Umbrella motion of 2-aminothiophene

Let x measure the pyramidal distortion at N in 2-aminothiophene (SMILES Nc1cccs1), as mass-weighted distance from planarity along a relaxed path, in units of 0.85 √u Å. In cm⁻¹, on the whole line,

H = −23.3 d²/dx² + V, V = −2537.2x² + 2091.2x⁴.

V was fitted to MP2/def2-TZVP energies for |x| ≤ 1.0 (rms error 20 cm⁻¹); the rounded numbers define H. Bound the lowest even and odd levels, E₀ and E₁, and their difference δ. All claims are about this model, not about experiment.

Bounds, including derived ones and any figure marked "at most", are rounded outwards (lower ones down, upper ones up). Widths, ratios and the percentage come from the printed numbers.

V has minima of −769.6 at x = ±0.779, with harmonic quantum 687.7. A tangent to V as a function of x² is an oscillator that lies under it:

V ≈ −779.2 + 15.737x² + 2091.2(x² − 0.6104)².

Dropping the last term gives E₀ ≥ −761, from −779.2 + √(23.3·15.737). That falls short of the best upper bound below by 97% of the zero-point energy, 316.4. The tangent at x² = 0.64 gives E₁ ≥ −686, from −856.6 + 3√(23.3·139.536).

Bazley and Fox keep part of what was dropped: R² ≥ RPR for any projector P. For that take

V = −4098.752 + 3318.16x² + 2091.2(x² − 1.4)².

Its oscillator has states |n⟩ at −4098.752 + 278.052(2n + 1), and R = x² − 1.4 has ⟨n|R|n⟩ = 0.04190(2n + 1) − 1.4 and ⟨n + 2|R|n⟩ = 0.04190√((n + 1)(n + 2)). The rest of V is 2091.2R². With P on the first N states of a given parity, only finitely many levels move. For N = 1, R|0⟩ = −1.358|0⟩ + 0.05925|2⟩, so the even block is

[36.4, −168.3; −168.3, −2701.1],

with lowest eigenvalue at least −2712; the first unmoved even level is −1596. The smaller of the two bounds E₀, and is still below the tangent bound. Upper ends in the table are Ritz values in the same N + 1 states.

N | E₀ | E₁ | δ | width/final δ | time
1 | [−2712, −166] | [−2163, −211] | [−1997, 2501] | 470 | 8 ms
2 | [−1623, −345] | [−1100, −388] | [−755, 1235] | 210 | 6 ms
4 | [−459.1, −452.9] | [−450.4, −443.3] | [2, 16] | 1.5 | 8 ms
6 | [−453.309, −453.239] | [−443.713, −443.668] | [9.52, 9.65] | 0.014 | 8 ms
8 | [−453.2492, −453.2476] | [−443.67364, −443.67285] | [9.5739, 9.5764] | 0.00026 | 10 ms
10 | [−453.247785, −453.247764] | [−443.672987, −443.672960] | [9.574777, 9.574825] | 5.0×10⁻⁶ | 10 ms

The two brackets separate at N = 4. At N = 4 the lower bound on E₀ is off by at most 5.9 and the upper one by at most 0.35. The last row also gives E₂ in [8.07276, 8.07296] and E₃ in [172.59120, 172.59134]. Since E₀ < V(0) = 0, the ground state of 2-aminothiophene dips at planarity; the higher eigenvalues of the last row's matrices show that exactly 2 levels lie below the barrier. The splitting is 287.04 to 287.05 GHz. E₃ − E₂ is 17 times δ. The semiclassical estimate 687.7·exp(−2.935)/√(eπ) = 12.5, with the barrier integral at the harmonic level, is 1.31 times δ.

With the same V and other masses, and R chosen afresh for each:

change | kinetic coefficient | N | E₀ | δ | lower end/9.574777
D for H on N | 13.1 | 12 | [−524.489, −524.488] | [1.2114, 1.2115] | 0.127
T for H on N | 9.56 | 12 | [−558.145, −558.144] | [0.29545, 0.29547] | 0.0309

Gaps and ratios use the printed bounds unless stated. Intermediate decimals and uncertified values are each rounded from full precision. The final bounds are the row N = 10, and the worked block is the row N = 1.